Exactly solvable pieces for the mixed-spin (3/2, 1) Heisenberg model on a partly bond-decorated martini lattice, J = (1, 3/4)

Spins 3/2 (A sites) and 1 (B and C sites) sit on the infinite martini lattice with an extra site on each bond of one kind. Its 2D cell has seven sites (A1 to A3, B, C1 to C3), and B(0,−1) is B shifted by (0,−1) cells. Each cell's nine bonds form two symmetry classes:
class 1, J₁ = 1: A1–C1, A1–C2, A2–C1, A2–C3, A3–C2, A3–C3 (making hexagons)
class 2, J₂ = 3/4: A1–B(0,−1), A2–B, A3–B(−1,0) (original bonds, making three-arm stars)
H = Σ J Sᵢ·Sⱼ counts each bond once, with ħ = 1. Bound the ground-state energy per site, e.

Decimal bounds are rounded outwards (lower ones down, upper ones up). Gaps and percentages come from the printed numbers.

Let cₖ be the mean of ⟨S·S⟩ over class k. The classes have 6/7 and 3/7 bonds per site, so e = (6/7)c₁ + (9/28)c₂. An operator inequality on a small piece, averaged over its symmetry copies, constrains c₁ and c₂ in any state. Minimizing e under such constraints gives a lower bound. A piece's sites are numbered as listed, and a sum of spins shares its letter with its quantum number.

Single bonds allow −5/2 ≤ c₁, c₂ ≤ 3/2 for spins 1 and 3/2, so e ≥ −165/56, with the optimum c = (−5/2, −5/2).

Stars.
(a) On the two-arm star {C1, A1, A2}, K = S₂+S₃ and T = S₁+K give S₁·K = (1/2)T(T+1) − (1/2)K(K+1) − 1, with minimum −4 at (K, T) = (3, 2) (next −3 at (2, 1), then −2 at (1, 0)). Its two bonds of class 1 give 2c₁ ≥ −4, which the last optimum's −5 violates.
(b) On the three-arm star {B, A2, A1(0,1), A3(1,0)}, K = S₂+S₃+S₄ and T = S₁+K give S₁·K = (1/2)T(T+1) − (1/2)K(K+1) − 1, with minimum −11/2 at (K, T) = (9/2, 7/2) (next −9/2 at (7/2, 5/2), then −7/2 at (5/2, 3/2)). Its three bonds of class 2 give 3c₂ ≥ −11/2, which the last optimum's −15/2 violates.
By (a) and (b), e = (3/7)(2c₁) + (3/28)(3c₂) ≥ −12/7 − 33/56 = −129/56, now at c = (−2, −11/6).

Trial states give upper bounds.
Put B, C1, C2 and C3 down and A1, A2 and A3 up in every cell. Then 6 of 6 and 3 of 3 bonds are antiparallel, so c = (−3/2, −3/2) and e ≤ −99/56 < −1.7678.
On each antiparallel bond, with i up and j down, now apply exp(−2iθ SˣᵢSʸⱼ), and write s = sin θ, u = cos θ. These gates commute, and a partner of spin S shortens a site's mean spin by u^(2S). Summing 2S over a site's partners gives m = 6 (A1, A2, A3, C1, C2, C3) and 9 (B). With g = uᵐ⁻¹, a gated bond's ⟨S·S⟩ is multiplied by gᵢgⱼ + s(gᵢ + gⱼ):
  c₁ = −(3/2)u¹⁰ − 3su⁵
  c₂ = −(3/2)u¹³ − (3/2)su⁵ − (3/2)su⁸
At s = 0.16, c ≈ (−1.7674, −1.7086) and e ≤ −2.0641.

Each row keeps the pieces above it, except in the last column. Gaps run from the exact fractions above to the −2.0641 of the gated state, relative to its magnitude.
pieces added | inequalities kept for these pieces (the strongest for each left side) | e ≥ | gap | e ≥ from these and single bonds
single bonds | 4 | −2.9465 | 43% | −2.9465
stars | 4 | −2.3036 | 12% | −2.3036
Of the inequalities kept in all rows together, two aren't printed above, as no bound in the table needs them.

So −2.3036 ≤ e ≤ −2.0641. The gated state leaves slack 0.4652 in (a) and 0.3742 in (b). Multiplied by 3/7 and 3/28, that is 83% and 17% of the gap of 0.2395. With e ≤ −2.0641, the inequalities above force −2.000 ≤ c₁ ≤ −1.720; −1.834 ≤ c₂ ≤ −1.088. Separable pairs have c₁ ≥ −3/2, so there are entangled bonds in class 1.